Is Seidl's plan optimal for five electrons with a softened Coulomb repulsion?

On a continuous line, the unit cells from x = 0 to 11 have constant densities ρ = A 0.05, B 0.2, C 0.35, D 0.6, E 0.85, F 0.9, G 0.85, H 0.6, J 0.35, K 0.2, L 0.05. Pairs at distance d repel with w = 1/√(d² + 16). V is the least mean repulsion of any plan, a joint distribution of the 5 positions with density ρ.

Bounds on V are rounded outwards (lower ones down, upper ones up), and percentages come from the printed numbers. Numbers after “at least” are rounded down, and those after “within” up, as is the constant κ.

With ∫xρ = 27.5 and ∫x²ρ ≈ 173.367, the mean d² of a pair is at most (1/2)(173.367 − 756.25/5) ≈ 11.06, which would need a fixed centre of mass. As w is falling and convex in d², V ≥ 1.922.

The running totals of ρ are 0.05, 0.25, 0.6, 1.2, 2.05, 2.95, 3.8, 4.4, 4.75, 4.95, 5. Seidl's plan puts particles where they reach t, t + 1, t + 2, t + 3 and t + 4, for t uniform in (0, 1), moving linearly through
t | positions | repulsion, at the unrounded positions
0 | 0, 3.67, 4.94, 6.06, 7.33 | 1.930
0.05 | 1, 3.75, 5, 6.12, 7.42 | 2.000
0.2 | 1.75, 4, 5.17, 6.29, 7.67 | 2.043
0.25 | 2, 4.06, 5.22, 6.35, 7.75 | 2.057
0.4 | 2.43, 4.24, 5.39, 6.53, 8 | 2.073
0.6 | 3, 4.47, 5.61, 6.76, 8.57 | 2.073
0.75 | 3.25, 4.65, 5.78, 6.94, 9 | 2.057
0.8 | 3.33, 4.71, 5.83, 7, 9.25 | 2.043
0.95 | 3.58, 4.88, 6, 7.25, 10 | 2.000
1 | 3.67, 4.94, 6.06, 7.33, 11 | 1.930
Integrating over t gives V ≤ 2.04192. The plan would be optimal if w were convex in d, but w is concave below d ≈ 2.83. The tangent at d = 5.09 stays under w down to 0, and using it on that stretch makes w convex and gives V ≥ 1.96898. The two differ because neighbours come within 1.12.

A plan on cell centres becomes a continuous one, with the same distances, when all particles slide together across their cells. This one gives V ≤ 2.0407:
probability | cells | d | repulsion, rounded
0.05 | AEFGH | 4, 5, 6, 7, 1, 2, 3, 1, 2, 1 | 1.9705
0.1 | BEFGH | 3, 4, 5, 6, 1, 2, 3, 1, 2, 1 | 2.0464
0.1 | BEFGJ | 3, 4, 5, 7, 1, 2, 4, 1, 3, 2 | 1.9660
0.25 | CEFGJ | 2, 3, 4, 6, 1, 2, 4, 1, 3, 2 | 2.0481
0.1 | CEFGK | 2, 3, 4, 7, 1, 2, 5, 1, 4, 3 | 1.9660
0.15 | DDFHH | 0, 2, 4, 4, 2, 4, 4, 2, 2, 0 | 2.1015
0.05 | DDGGH | 0, 3, 3, 4, 3, 3, 4, 0, 1, 1 | 2.1386
0.05 | DEEHH | 1, 1, 4, 4, 0, 3, 3, 3, 3, 0 | 2.1386
0.1 | DEFGK | 1, 2, 3, 6, 1, 2, 5, 1, 4, 3 | 2.0464
0.05 | DEFGL | 1, 2, 3, 7, 1, 2, 6, 1, 5, 4 | 1.9705

For a lower bound, take any plan and round each coordinate up or down at random, independently and without bias, to a mesh of spacing h. That adds a variance of h²/6 on average, so if w″ ≤ κ the repulsion rises by at most κh²/6 for each pair, or 5κh²/3 in all. Here w″ peaks at d² = 24, and κ = 0.00317 suffices. Whatever the plan, each cell's weight goes equally to its ends, giving node occupations m. So for any potential u on the nodes, the rounded plan costs at least the mesh bound, Σmu + min(repulsion − Σu), minimized over all their configurations. For h = 1, with an optimal u rounded:
x = 0, 1, 2, 3, 4, 5, 6, 7, 8, 9, 10, 11: m = 0.025, 0.125, 0.275, 0.475, 0.725, 0.875, 0.875, 0.725, 0.475, 0.275, 0.125, 0.025; u = 0, 0.0714, 0.15, 0.2331, 0.3024, 0.3355, 0.3355, 0.3024, 0.2331, 0.15, 0.0714, 0
Rounded down, Σmu is 1.3474 and the minimum is 0.67804, with particles at 3, 4, 5, 7 and 8.

Finer meshes, with upper bounds from sliding plans across cells of side h (the best of which stands for V in gap/V), give
h | nodes | mesh bound | 5κh²/3, rounded up | V ≥ | V ≤ | gap/V | time
1 | 12 | 2.0254 | 0.0053 | 2.0201 | 2.0407 | 1.0% | 0.02 s
1/2 | 23 | 2.0318 | 0.0014 | 2.0304 | 2.0358 | 0.27% | 0.1 s
1/4 | 45 | 2.03353 | 0.00034 | 2.03319 | 2.03452 | 0.065% | 2 s

In the finest mesh plan, particles can coincide, and the centre of mass has variance 0.077, against 0.29 in Seidl's. A particle's mean distance to its nearest neighbour, by its cell, is (uncertified)
cell | A | B | C | D | E | F | G | H | J | K | L
Seidl's plan | 3.21 | 2.41 | 1.76 | 1.32 | 1.14 | 1.13 | 1.14 | 1.32 | 1.76 | 2.41 | 3.21
mesh plan | 4.19 | 3.32 | 2.00 | 0.52 | 0.67 | 0.60 | 0.68 | 0.52 | 1.98 | 3.35 | 4.19

The best of these bounds are 2.03319 ≤ V ≤ 2.03452, so Seidl's plan is too high by at least 0.36%. Changing the range in w = 1/√(d² + s), and taking the better of the mesh h = 1/4 and the bounds from Seidl's plan:
s | V ≥ | V ≤ | Seidl's plan | which is
1 | 4.0014 | 4.0049 | 4.0049 | within 0.088%, but not proved optimal
6.25 | 2.7538 | 2.7571 | 2.7614 | too high by at least 0.15%
42.25 | 1.391749 | 1.392218 | 1.396671 | too high by at least 0.31%
144 | 0.80475 | 0.80486 | 0.80628 | too high by at least 0.17%